Moment hierarchy for the spin-1/2 Heisenberg model on the square-kagome lattice with the diagonals of its squares, J = (1, 1, 1)

Spins 1/2 sit on the infinite square-kagome lattice with the diagonals of its squares. Its 2D cell has six sites (A1 to A4, B1, B2), and B2(−1,0) is B2 shifted by (−1,0) cells. Each cell's 14 bonds form three symmetry classes:
class 1, J₁ = 1: A1–B1, A1–B2(−1,0), A2–B1(0,−1), A2–B2, A3–B1(0,−1), A3–B2(−1,0), A4–B1, A4–B2 (making a connected net)
class 2, J₂ = 1: A1–A3, A1–A4, A2–A3, A2–A4 (making squares)
class 3, J₃ = 1: A1–A2, A3–A4 (diagonals, making dimers)
H = Σ J Sᵢ·Sⱼ counts each bond once, with ħ = 1. Bound the ground-state energy per site, e.

Bounds and proved ranges are rounded outwards (lower ends down, upper ends up). Gaps and percentages come from the printed numbers.

Let c₁, c₂, c₃ be the means of ⟨S·S⟩ over each class. Then e = (4/3)c₁ + (2/3)c₂ + (1/3)c₃. Squares give a first bound. Their four-spin terms cancel by S×S = iS, and an unbonded pair is given its extreme S·S.
Let S be A1's spin, and L₁ the sum over B1, B2(−1,0), L₂ the sum over A3, A4 and L₃ the spin of A2. For U = −2.1 S − 0.4 L₁ − 0.4 L₂ − 0.5 L₃ + iS×(0.8 L₁ + 0.7 L₂ + L₃) and V = 1.1 + S·(0.8 L₁ + 0.7 L₂ + L₃),
  0 ≤ U†·U + V² = 4.5175 + 5.52 S·L₁ + 5.11 S·L₂ + 6.5 S·L₃ + 0.64 L₁² + 1.16 L₁·L₂ + 1.6 L₁·L₃ + 0.5275 L₂² + 1.45 L₂·L₃ + L₃².
On average S·L₁ = 2c₁, S·L₂ = 2c₂, S·L₃ = c₃, L₁² ≤ 2, L₁·L₂ ≤ 0.5 + 2c₁, L₁·L₃ ≤ 0.5, L₂² = 1.5 + 2c₃, L₂·L₃ = 2c₂ and L₃² = 0.75, so 13.36 c₁ + 13.12 c₂ + 7.555 c₃ ≥ −8.71875.
Let S be B1's spin, and L₁ the sum over A1, A2(0,1), A3(0,1), A4. For U = −2.8 S − 0.5 L₁ + iS×L₁ and V = 1.4 + S·L₁,
  0 ≤ U†·U + V² = 7.84 + 9.2 S·L₁ + L₁².
On average S·L₁ = 4c₁ and L₁² ≤ 5 + 4c₂, so 36.8 c₁ + 4c₂ ≥ −12.84.
Multiplying by 0.04472 and 0.02 and adding gives e ≥ −0.64671 + R, with the remainder R = −0.00013 c₁ − 0.00006 c₂ − 0.00453 c₃ (rounded away from zero). Since c₁ ≤ 1/4, c₂ ≤ 1/4 and c₃ ≤ 1/4, R ≥ −0.00118. So e ≥ −0.6479.

Any state bounds e from above. These repeat a unit along the given cell vectors, perhaps with commuting or disjoint gates on top, so that interval arithmetic can evaluate them on the infinite lattice.
optimized unit | repeated by | e ≤
twelve unentangled spins | (1,1) (1,−1) | −0.3190
twelve spins with 28 commuting gates exp(−iθSᶻSᶻ), one a bond, in local axes | (1,1) (1,−1) | −0.4564
two 12-site clusters | (2,−2) (1,1) | −0.4768
one 12-site cluster joined by two 4-site gates | (1,1) (1,−1) | −0.4944

The matrix ⟨P†Q⟩ over any list of operators is positive semidefinite in every state. A ground state averaged over symmetries keeps its energy, so entries can be equated under translations and 8 point operations, and many vanish or coincide by spin symmetries and time reversal. Optimizing over the remaining entries, or moments, is a semidefinite program, whose dual certificate is verified in interval arithmetic. Lists are centred on A1 and B1, with 1 included, and reach is the sum of an operator's sites' distances from the centre, in bonds. For example, with A1, B1, A3 as sites 0 to 2, the matrix's real part, summed over components, includes
P \ Q | S₀ | S₁ | S₂ | iS₀×S₁ | iS₀×S₂
S₀ | 3/4 | c₁ | c₂ | −c₁ | −c₂
S₁ | c₁ | 3/4 | ⟨S₁·S₂⟩ | c₁ | 0
S₂ | c₂ | ⟨S₁·S₂⟩ | 3/4 | 0 | c₂
iS₀×S₁ | −c₁ | c₁ | 0 | 3/8 − (1/2)c₁ | (1/2)⟨S₁·S₂⟩
iS₀×S₂ | −c₂ | 0 | c₂ | (1/2)⟨S₁·S₂⟩ | 3/8 − (1/2)c₂

rung | operators added (how many at each centre) | moments | e ≥ | relative gap to −0.4944 | uncertified c₁, c₂, c₃ | seconds
1 | Sᵢ to reach 1 (6+5) | 7 | −0.9572 | 94% | −0.53, 0.00, −0.75 | <0.1
2 | Sᵢ to reach 4 (41+41) | 72 | −0.9572 | 94% | −0.53, 0.00, −0.75 | <0.1
3 | Sᵢ·Sⱼ on bonds to reach 4 (20+24) | 131 | −0.6922 | 40% | −0.37, −0.01, −0.58 | <0.1
4 | Sᵢ×Sⱼ on bonds to reach 5 (36+36) | 363 | −0.5756 | 16% | −0.31, −0.02, −0.44 | 0.2
5 | rank-2 SᵢSⱼ on bonds to reach 4 (20+24) | 363 | −0.5756 | 16% | −0.31, −0.02, −0.44 | 0.2
6 | products of spins two steps apart to reach 3 (57+48) | 773 | −0.5653 | 14% | −0.30, −0.02, −0.44 | 0.5
7 | three-spin products to reach 3 (92+72) | 1335 | −0.5427 | 9.8% | −0.29, −0.02, −0.44 | 2
8 | Sᵢ·Sⱼ on bonds to reach 8 (81+82); Sᵢ×Sⱼ on bonds to reach 6 (44+40); rank-2 SᵢSⱼ on bonds to reach 6 (44+40); products of spins two steps apart to reach 5 (120+132); three-spin products to reach 5 (152+168) | 4377 | −0.5389 | 9.0% | −0.28, −0.02, −0.44 | 25
Rank 2 is the symmetric traceless part of the tensor product, and pairs two steps apart get all three products. Three-spin products live on connected triples, as Sᵢ(Sⱼ·Sₖ) and Sᵢ·(Sⱼ×Sₖ). The levels of a three-arm star require 2c₁ + c₃ ≥ −1.25, but rungs 1, 2 and 3 have −1.81, −1.81 and −1.32. Rung 4 has −1.06.

Starting from rung 7's −0.5427, each group of operators is either dropped or extended by one shell, and the extensions' gains were used to choose rung 8:
operators | e ≥ if dropped | next reach (how many) | moments | e ≥ if extended
Sᵢ | −0.5461 | 5 (59+61) | 1662 | −0.5426
Sᵢ·Sⱼ on bonds | −0.5430 | 5 (36+36) | 1460 | −0.5426
Sᵢ×Sⱼ on bonds | −0.5490 | 6 (44+40) | 1437 | −0.5427
rank-2 SᵢSⱼ on bonds | −0.5427 | 5 (36+36) | 1460 | −0.5427
products of spins two steps apart | −0.5447 | 4 (108+96) | 1780 | −0.5420
three-spin products | −0.5653 | 4 (140+104) | 1997 | −0.5414
Dropping three-spin products costs most, 0.0226 or 47% of that rung's gap. Of the extensions that were run, that of three-spin products gains most, 0.0013 or 2.7% of that rung's gap. Adding Sᵢ·Sⱼ on bonds gained 0.265 at first, but only 0.0003 of that is lost by dropping them now.

Rung 8 raises the −0.6479 worked out above to −0.5389, with a separate certificate that isn't printed. So −0.5389 ≤ e ≤ −0.4944, which is 0.1754 to 0.2199 below the unentangled state's −0.3190. Diagonalizing 12 sites with periods (1,1) (1,−1) gives an uncertified −0.5408, which the lower bound rules out for the infinite lattice. Minimizing and maximizing a mean under rung 7 and e ≤ −0.4944 bounds it too.
symmetry-averaged mean | rung 8, uncertified | best trial state | proved range
c₁ | −0.283 | −0.249 | −0.317 to −0.213
c₂ | −0.025 | −0.062 | −0.200 to 0.050
c₃ | −0.435 | −0.363 | −0.620 to −0.098
S·S on A1–B2 (2 steps) | 0.147 | not run | 0.007 to 0.185
S·S on A1–A3(0,1) (2 steps) | 0.088 | not run | −0.150 to 0.245
S·S on A1–B1(−1,0) (3 steps) | −0.014 | not run | ≥ −0.292
S·S on A1–A1(1,0) (3 steps) | −0.078 | not run | not run
S·S on A1–A2(−1,1) (4 steps) | 0.021 | not run | not run

At other values of J₃, rung 7 and a state with commuting gates, its repeating unit and angles chosen afresh for each row, give these bounds, beside the rung's uncertified means:
J₃ | e ≥ | e ≤ | relative gap | c₁ | c₂ | c₃ | S·S on A1–B2
0.25 | −0.4701 | −0.3932 | 20% | −0.25 | −0.20 | −0.07 | 0.10
0.5 | −0.4818 | −0.4000 | 20% | −0.27 | −0.12 | −0.23 | 0.13
0.75 | −0.5084 | −0.4252 | 20% | −0.29 | −0.04 | −0.38 | 0.14
1.25 | −0.5809 | −0.4932 | 18% | −0.28 | −0.02 | −0.48 | 0.15
1.5 | −0.6218 | −0.5345 | 16% | −0.27 | −0.01 | −0.51 | 0.16
2 | −0.7104 | −0.6271 | 13% | −0.25 | −0.01 | −0.55 | 0.16